Anticommutation bounds for the Kitaev model in a field on a 16-site fragment of the honeycomb lattice

With Pauli matrices X, Y, Z on 16 sites, H is the sum of
−XᵢXⱼ on i–j = 1–2, 4–7, 5–8, 6–9, 11–12, 13–14
−YᵢYⱼ on i–j = 2–5, 3–4, 7–12, 8–13, 9–10, 15–16
−ZᵢZⱼ on i–j = 1–4, 5–6, 7–8, 9–14, 12–15, 13–16
−2Zᵢ on every site
Bound its lowest eigenvalue E₀.

Bounds, including those on the stars' eigenvalues, are rounded outwards (lower ones down, upper ones up). Percentages come from the printed bounds.

The 34 terms alone give E₀ ≥ −18×1 − 16×2 = −50. If strings P anticommute in pairs, (Σ cP)² = Σ c². Split H into such groups, and add up their minima:
  −X₁X₂ − Y₂Y₅ − 2Z₂ ≥ −√6
  −X₄X₇ − Y₃Y₄ − 2Z₄ ≥ −√6
  −X₅X₈ − Y₈Y₁₃ − 2Z₈ ≥ −√6
  −X₆X₉ − Y₉Y₁₀ − 2Z₉ ≥ −√6
  −X₁₁X₁₂ − Y₇Y₁₂ − 2Z₁₂ ≥ −√6
  −X₁₃X₁₄ − 2Z₁₄ ≥ −√5
  −Y₁₅Y₁₆ − 2Z₁₅ ≥ −√5
  the 15 terms left, one by one, ≥ −24
So E₀ ≥ −5×√6 − 2×√5 − 6×1 − 9×2 ≥ −40.720.

Halving some terms between two groups does better:
  −0.5X₁X₂ − 0.5Y₂Y₅ − 2Z₂ ≥ −√4.5
  −0.5X₁X₂ − 2Z₁ ≥ −√4.25
  −0.5X₄X₇ − 0.5Y₃Y₄ − 2Z₄ ≥ −√4.5
  −0.5X₄X₇ − 0.5Y₇Y₁₂ − 2Z₇ ≥ −√4.5
  −0.5X₅X₈ − 0.5Y₂Y₅ − 2Z₅ ≥ −√4.5
  −0.5X₅X₈ − 0.5Y₈Y₁₃ − 2Z₈ ≥ −√4.5
  −0.5X₆X₉ − 0.5Y₉Y₁₀ − 2Z₉ ≥ −√4.5
  −0.5X₆X₉ − 2Z₆ ≥ −√4.25
  −0.5X₁₁X₁₂ − 0.5Y₇Y₁₂ − 2Z₁₂ ≥ −√4.5
  −0.5X₁₁X₁₂ − 2Z₁₁ ≥ −√4.25
  −0.5X₁₃X₁₄ − 0.5Y₈Y₁₃ − 2Z₁₃ ≥ −√4.5
  −0.5X₁₃X₁₄ − 2Z₁₄ ≥ −√4.25
  −0.5Y₃Y₄ − 2Z₃ ≥ −√4.25
  −0.5Y₉Y₁₀ − 2Z₁₀ ≥ −√4.25
  −0.5Y₁₅Y₁₆ − 2Z₁₅ ≥ −√4.25
  −0.5Y₁₅Y₁₆ − 2Z₁₆ ≥ −√4.25
  the 6 terms left, one by one, ≥ −6
So E₀ ≥ −8×√4.5 − 8×√4.25 − 6×1 ≥ −39.463.

Or split H into stars, each with the field on a site and half of each of its bonds. Their lowest eigenvalues are at least −2.55 for {1,6,14,15,16}, −2.122 for {2}, −2.062 for {3,10,11} and −2.599 for {4,5,7,8,9,12,13}, so E₀ ≥ −39.251.

From above, take a stabilizer state with Z₁ = Z₂ = Z₃ = Z₄ = Z₅ = Z₆ = Z₇ = Z₈ = Z₉ = Z₁₀ = Z₁₁ = Z₁₂ = Z₁₃ = Z₁₄ = Z₁₅ = Z₁₆ = +1. Then Z₁Z₄ = Z₁·Z₄ = +1, Z₅Z₆ = Z₅·Z₆ = +1, Z₇Z₈ = Z₇·Z₈ = +1, Z₉Z₁₄ = Z₉·Z₁₄ = +1, Z₁₂Z₁₅ = Z₁₂·Z₁₅ = +1 and Z₁₃Z₁₆ = Z₁₃·Z₁₆ = +1. The other 12 terms average 0, as each anticommutes with one of these (X₁X₂ with Z₁, X₄X₇ with Z₄, X₅X₈ with Z₅, X₆X₉ with Z₆, X₁₁X₁₂ with Z₁₁, X₁₃X₁₄ with Z₁₃, Y₂Y₅ with Z₂, Y₃Y₄ with Z₃, …). So E₀ ≤ −16×2 − 6×1 = −38.

A Lanczos vector on 65,536 states certifies E₀ ≤ −39.06721. Relative to that upper bound, the groups are 1.0% off, the stars 0.47% and the stabilizer state 2.7%. A moment bound minimizes ⟨H⟩ requiring only ⟨O†O⟩ ≥ 0, for O in the span of 1 and:
  the 48 single Paulis (194 moments after symmetry): E₀ ≥ −39.460, 1.0% off
  the 34 terms, knowing only which anticommute (Lovász): E₀ ≥ −39.194, 0.32% off
  the terms, with their true products (526 moments, 0.1 s): E₀ ≥ −39.094, 0.069% off
  + all strings on a site or bond (2033 moments, 4 s): E₀ ≥ −39.0675, <0.001% off
  + products of touching terms (2762 moments, 9 s): E₀ ≥ −39.0673, <0.001% off

Uncertified means of each type of term:
term | Lovász | last relaxation | a ground state
XX | 0.196 | 0.173 | 0.173
YY | 0.196 | 0.178 | 0.178
ZZ | 0.965 | 0.953 | 0.953
Z | 0.971 | 0.976 | 0.976